SU(3) electrons at fillings 1/2, 2/3 and 11/10 of the lowest Landau level, with Rytova–Keldysh screening

Electrons with three degenerate flavours on the infinite plane are confined to the lowest Landau level, with ν particles per flux quantum. Lengths are in magnetic lengths ℓ, and energies in e²/ℓ. The sheet is polarizable, with screening length 3. The pair potential is v(r) = ∫₀^∞ exp(−z) dz/√(r² + 9z²), with transform v̂(k) = 2π/(k(1 + 3k)). We bound ε, the least interaction energy per particle less the uniform mean field, over all flavour states, in this projected model.

Bounds are rounded outwards: lower ones and their terms down, and upper ones (the trial states' energies) up. Gaps and percentages come from the printed numbers.

The guiding centres Rⱼ have a structure factor s = ⟨|Σⱼ exp(ik·Rⱼ)|²⟩/N ≥ 0, averaged over angles and without the mean density's peak. Write x = k² and [f] = ∫s f exp(−x/2) dx. A particle has on average aₘ = 2ν − 2(−1)ᵐ + [Lₘ] ≥ 0 partners of relative angular momentum m, with Laguerre's Lₘ(x). Swapping a pair's flavours gives −(−1)ᵐ, so the SU(3) generators' structure factor, also nonnegative, has moments [Lₘ]′ = 16/3 − (4/3)aₘ for even m and −16/3 + (2/3)aₘ for odd m. With U = v̂/(4π), ε = ε₀ + [U]/2, where ε₀ = −½∫U exp(−x/2) dx = −0.24502, rounded down. Since s ≥ 0, any W ≤ U has [W] ≤ [U], and any Y ≥ 0 has [Y] ≥ 0. A certificate is a W whose moment the constraints bound from below. Interval arithmetic proves each inequality for all x > 0.

ν = 1/2.
W = 0.0606L₀ + 0.0083L₁ = 0.0689 − 0.0083x ≤ U

x | 0.5 | 1 | 2 | 4 | 7 | 10 | 15
U | 0.2265 | 0.1250 | 0.0674 | 0.0357 | 0.0211 | 0.0151 | 0.0102
W | 0.0648 | 0.0606 | 0.0523 | 0.0357 | 0.0108 | −0.0141 | −0.0556

So [W] = 0.1046 − 0.1378ν + 0.0606a₀ + 0.0083a₁, and ε ≥ −0.24502 + 0.01785 = −0.22717.

ν = 2/3.
W = 0.0435L₀ + 0.00381L₁ = 0.04731 − 0.00381x ≤ U

x | 0.5 | 1 | 2 | 4 | 6 | 10 | 15
U | 0.2265 | 0.1250 | 0.0674 | 0.0357 | 0.0245 | 0.0151 | 0.0102
W | 0.0454 | 0.0435 | 0.0397 | 0.0321 | 0.0245 | 0.0092 | −0.0098

So [W] = 0.07938 − 0.09462ν + 0.0435a₀ + 0.00381a₁, and ε ≥ −0.24502 + 0.00815 = −0.23687.

ν = 11/10. No short certificate was found that gains much.

Upper bounds come from Hartree–Fock states with full flavours and one partly filled. Uniform occupation f of a flavour gives its particles fε₀.

State | ν = 1/2 | ν = 2/3 | ν = 11/10
uniform occupation | −0.1225 | −0.1633 | −0.2249
stripes | −0.1986 (period 4.3) | −0.2125 (period 4.6) | −0.2343 (period 7.2)
triangular Wigner crystal | −0.2041 | −0.2195 (of holes) | −0.2363
triangular crystal of 2-particle bubbles | −0.2019 | −0.2130 (of holes) | −0.2310

Optimized lower bounds follow, first from the pair constraints up to a given m, and last with one group of them left out.

Constraints | ν = 1/2 | ν = 2/3 | ν = 11/10 | Time
s ≥ 0 alone | −0.2451 | −0.2451 | −0.2451 | –
m ≤ 1 | −0.2272 | −0.2369 | −0.2451 | 0.07 s
m ≤ 3 | −0.2272 | −0.2369 | −0.2451 | 0.07 s
m ≤ 5 | −0.2272 | −0.2368 | −0.2451 | 0.08 s
m ≤ 7 | −0.2272 | −0.2367 | −0.2451 | 0.1 s
m ≤ 11 | −0.2270 | −0.2367 | −0.2451 | 0.1 s
m ≤ 15 | −0.2270 | −0.2367 | −0.2451 | 0.2 s
m ≤ 19 | −0.2270 | −0.2367 | −0.2451 | 0.2 s
m ≤ 18 without aₘ ≥ 0 | −0.2451 | −0.2451 | −0.2451 | –
m ≤ 19 without the flavour channel | −0.2270 | −0.2367 | −0.2451 | –

With gaps relative to the best trial energy:
At ν = 1/2, −0.2270 ≤ ε ≤ −0.2041 (11%); at maximal polarization, the pair constraints of the one partly filled flavour give ε ≥ −0.2260.
At ν = 2/3, −0.2367 ≤ ε ≤ −0.2195 (7.8%); at maximal polarization, the pair constraints of the one partly filled flavour give ε ≥ −0.2275.
At ν = 11/10, −0.2451 ≤ ε ≤ −0.2363 (3.7%); at maximal polarization, the pair constraints of the one partly filled flavour give ε ≥ −0.2367.

The first amplitudes at the relaxations' optima are uncertified, and 0 means under 0.0005. They're left out for ν = 11/10.

m | 0 | 1 | 2 | 3 | 4 | 5 | 6 | 7
pseudopotential Vₘ | 0.408 | 0.294 | 0.246 | 0.217 | 0.196 | 0.181 | 0.169 | 0.160
ν = 1/2: aₘ with pair constraints | 0 | 0 | 0.20 | 4.68 | 1.08 | 0 | 0 | 0
in the best trial state | 0 | 1.18 | 0 | 2.57 | 0 | 1.99 | 0 | 1.50
ν = 2/3: aₘ with pair constraints | 0 | 0 | 4.59 | 1.18 | 0 | 0 | 0 | 3.36
in the best trial state | 0 | 2.14 | 0 | 2.70 | 0 | 3.04 | 0 | 2.76